Delsarte–Yudin bounds for 40 pure states on ℂP⁵ with the exponential repulsion exp(−2r)

N = 40 pure states of a system with 6 levels act as classical particles. Unit vectors x and y have the distance r = √(1 − |⟨x,y⟩|²). The energy E sums exp(−2r) over all 780 pairs, and E₀ is its minimum.

Bounds are rounded outwards (lower ones down, upper ones up). Gaps come from the printed bounds.

Write exp(−2r) as f(t), with t = |⟨x,y⟩|². The zonal polynomials of ℂP⁵ are P₁ = (6t − 1)/5, P₂ = (28t² − 14t + 1)/15, P₃ = (120t³ − 108t² + 24t − 1)/35, P₄ = (495t⁴ − 660t³ + 270t² − 36t + 1)/70, … By the addition theorem, each structure factor S_k = 1 + (1/20) Σ_pairs P_k(t) is a sum of squares. For h = Σ c_k P_k,
E = 800 c₀ − 20 h(1) + Σ_pairs (f − h) + 20 Σ_(k≥1) c_k S_k,
so E₀ ≥ 800 c₀ − 20 h(1) if h ≤ f and c₁, c₂, … ≥ 0.

Where should h touch f? The uniform moments are ⟨t^j⟩ = 1/6, 1/21, 1/56, … If S₁ to S_m vanished, a particle's 39 partners would have Σ t^j = 40⟨t^j⟩ − 1 = 17/3, 19/21, −2/7, … up to j = m. Rule m, the Gauss or Radau quadrature for these sums, puts w partners at each root t of a polynomial. As f's derivatives are nonnegative, its Hermite interpolant there is an h ≤ f. Each has c_k ≥ 0, and proves E₀ ≥ 20 Σ w f. The last column is the rule's own 1 + Σ w P_(m+1)(t), which no real configuration can make negative. All entries are calculated from the unrounded t and w.
m | polynomial | t (w) | f(t) | lower bound | S_(m+1)
1 | 117t − 17 | 0.145 (39) | 0.1574 | 122.767 | −0.15
2 | t(119t − 19) | 0 (3.51), 0.160 (35.49) | 0.1353, 0.1599 | 122.9765 | 1.5
At m = 3, 56t² + 287t − 43 has a root outside (0, 1). Rule 2 has S₄ = 0.93, S₅ = 0.92, S₆ = 1.1, S₇ = 0.95, S₈ = 1.0, and nothing negative up to k = 14, so by duality those degrees add nothing.

For an explicit h of degree 2, round the nodes to 0, 0.15, 0.15 (doubled where h is tangent). Calculated unrounded and shown to 7 decimals, f's divided differences are
order 0: 0.1353353, 0.1581978, 0.1581978
order 1: 0.152417, 0.1715896
order 2: 0.1278174
h = 0.1353353 + 0.152417t + 0.1278174t(t − 0.15)
= 0.1353353 + 0.1332444t + 0.1278174t²
= 0.1636292 + 0.1642943 P₁ + 0.0684736 P₂.
Here f − h = t(t − 0.15)² f⁽³⁾(ξ)/6 ≥ 0, h(1) = 0.3963971 and E₀ ≥ 122.975.

The best of 1000 numerical descents has, numerically, 40 inequivalent sites, with t from 0.007 to 0.257. Its verified energy gives 122.9765 ≤ E₀ ≤ 123.0046. Random positions average 128.526, so the correlation energy (the amount that the upper bound saves) is 5.521. Relative to the correlation energy, the gap is 4.3% at degree 1 and 0.51% at 2.

Of the remaining gap of 0.0281, Σ (f − h) supplies 73.2% (all shares are uncertified, and from unrounded values). Here the trial's pairs are assigned to the relaxed optimum's nearest shell in t:
r | partners, relaxed | partners, trial | share of gap
0.917 | 35.5 | 35.15 | 58.2%
1.000 | 3.51 | 3.85 | 15.0%
The S_k supply 26.8%. Forbidding P_k at degree 2 adds the last column to the relative gap. A 0 means zero within the solvers' tolerance.
k | c_k | relaxed S_k | trial S_k | share of gap | loss
1 | 0.165 | 0 | 2.6×10⁻⁵ | 0.3% | 315%
2 | 0.0696 | 0 | 0.0053 | 26.5% | 3.8%

No slack term can exceed the gap, so a ground state has every r ≥ 0.59 (by interval bounds on the last f − h; the trial's least is 0.862) and S₁ ≤ 0.0281/(20c₁) ≤ 0.0086.